Positive kernels for the spin-1 chain with Heisenberg couplings 3/(4r² − 1), short-range biquadratic bonds and single-ion anisotropy

Each site n ∈ ℤ has a spin Sₙ of length 1 (ħ = 1), and

H = Σₙ Σᵣ J(r) Sₙ·Sₙ₊ᵣ + Σₙ [0.5 (Sₙ·Sₙ₊₁)² + (Sᶻₙ)²],

with J(r) = 3/(4r² − 1) for every r ≥ 1. Bound the ground-state energy per site, e, with no cut-off on the range.

Bounds are rounded outwards (lower ones down, upper ones up), and each term of a lower bound, such as the self-energy, is rounded down. Gaps and percentages come from the printed numbers.

For a block of ℓ adjacent spins with total spin T, let Q(ℓ) = T² ≥ 0. Summed over positions, it holds each pair at distance r < ℓ with weight 2(ℓ − r), and each Sₙ² with weight ℓ. Since J = 1, 1/5, 3/35, 1/21, 1/33, 3/143, … is convex, the numbers a(ℓ) = [J(ℓ − 1) − 2J(ℓ) + J(ℓ + 1)]/2 are positive: a(4) = 4/385, a(5) = 4/1001, a(6) = 4/2145, a(7) ≈ 0.000987, …. Per site, the sum of a(ℓ)Q(ℓ) over ℓ ≥ 4 is ½G(0) Sₙ² + Σᵣ G(r) Sₙ·Sₙ₊ᵣ, where G equals J for r ≥ 3 and continues inwards along a straight line, G(2) = 13/105, G(1) = 17/105 and G(0) = 1/5. G is called a positive kernel because this operator is nonnegative.

Taking that operator out of H leaves J − G = 88/105 at r = 1 and 8/105 at r = 2, the short-range terms, and the self-energy −(1/10) Sₙ² = −1/5. Apart from that constant, this is the sum of the translates of

K = (44/105) (S₁·S₂ + S₂·S₃) + (8/105) S₁·S₃ + (1/4) [(S₁·S₂)² + (S₂·S₃)²] + (1/3) [(Sᶻ₁)² + (Sᶻ₂)² + (Sᶻ₃)²],

and so at least K's lowest level per site. The sectors of K begin at 53/210 ≈ 0.25238 for total Sᶻ = 0 (7 states), 0.356 for ±1 (6), 173/210 ≈ 0.824 for ±2 (3) and 169/70 ≈ 2.414 for ±3 (1). So e ≥ 0.2523 − 0.2 = 0.0523.

A matrix-product state of bond dimension 24, with blocks of over 49 spins bounded piecewise by Cauchy–Schwarz, gives e ≤ 0.271. It has ⟨Q(4)⟩ = 2.25, ⟨Q(5)⟩ = 2.36, ⟨Q(6)⟩ = 2.62, ⟨Q(7)⟩ = 2.79 and ⟨Q(12)⟩ = 3.74. Its Σ a(ℓ)⟨Q(ℓ)⟩ over 4 ≤ ℓ ≤ 49 is 0.047, which is 21% of the gap from 0.271 down to 0.0523.

Using only blocks with ℓ ≥ 6 gives G(0), …, G(4) ≈ 0.07692, 0.0676, 0.0583, 0.04895, 0.0396, so J − G ≈ 0.9324, 0.1417, 0.0368, 0.0080. Sharing each remaining term unevenly among its copies on five spins gives

K = 0.16 S₁·S₂ + 0.3062 S₂·S₃ + 0.3062 S₃·S₄ + 0.16 S₄·S₅ + 0.04 S₁·S₃ + 0.0617 S₂·S₄ + 0.04 S₃·S₅ + 0.0184 S₁·S₄ + 0.0184 S₂·S₅ + 0.008 S₁·S₅ + 0.1 (S₁·S₂)² + 0.15 (S₂·S₃)² + 0.15 (S₃·S₄)² + 0.1 (S₄·S₅)² + 0.08 (Sᶻ₁)² + 0.24 (Sᶻ₂)² + 0.36 (Sᶻ₃)² + 0.24 (Sᶻ₄)² + 0.08 (Sᶻ₅)².

The lowest sectors of K begin at 0.2977 for total Sᶻ = 0, 0.2981 for ±1, 0.475 for ±2 and 0.661 for ±3. So e ≥ 0.2977 − 0.0770 (self-energy) − 0.0002 (rounding of the couplings) = 0.2205.

Below, couplings that fit in a cluster are bounded by minimizing over density matrices with equal left and right marginals. The longer ones are each set to their least value, −2 J(r), or absorbed in a kernel that equals J at those distances. It is the straight line, or an optimized one that may hold any squares of weighted sums of 25 adjacent spins. A gap is the distance to 0.271 as a fraction of that bound's depth below the infinite-temperature energy of 4/3.

spins | ΣJ beyond the cluster | bond by bond | gap | straight line | gap | optimized | gap | its time
3 | 0.30 | −0.634 | 85% | 0.0523 | 21% | 0.085 | 18% | 0.08 s
4 | 0.21 | −0.224 | 47% | 0.158 | 11% | 0.166 | 9.9% | 0.2 s
5 | 0.17 | −0.102 | 35% | 0.224 | 4.4% | 0.230 | 3.9% | 0.5 s

Altogether 0.230 ≤ e ≤ 0.271. The lower bound comes from the table's optimized entry for five spins, by a separate certificate that is not printed. On five spins the optimized kernel leaves a gap of 0.041, 9.1 times smaller than the 0.373 from bounding far bonds one by one. The kernels there, and the uncertified means of Sₙ·Sₙ₊ᵣ, are:

r | J | straight-line G | optimized G | mean with the optimized G | in the trial state
0 | – | 0.077 | 0.067 | – | –
1 | 1.0 | 0.068 | 0.062 | −0.965 | −1.045
2 | 0.20 | 0.058 | 0.055 | −0.136 | 0.043
3 | 0.086 | 0.049 | 0.048 | 0.353 | 0.175
4 | 0.048 | 0.040 | 0.040 | −0.212 | −0.120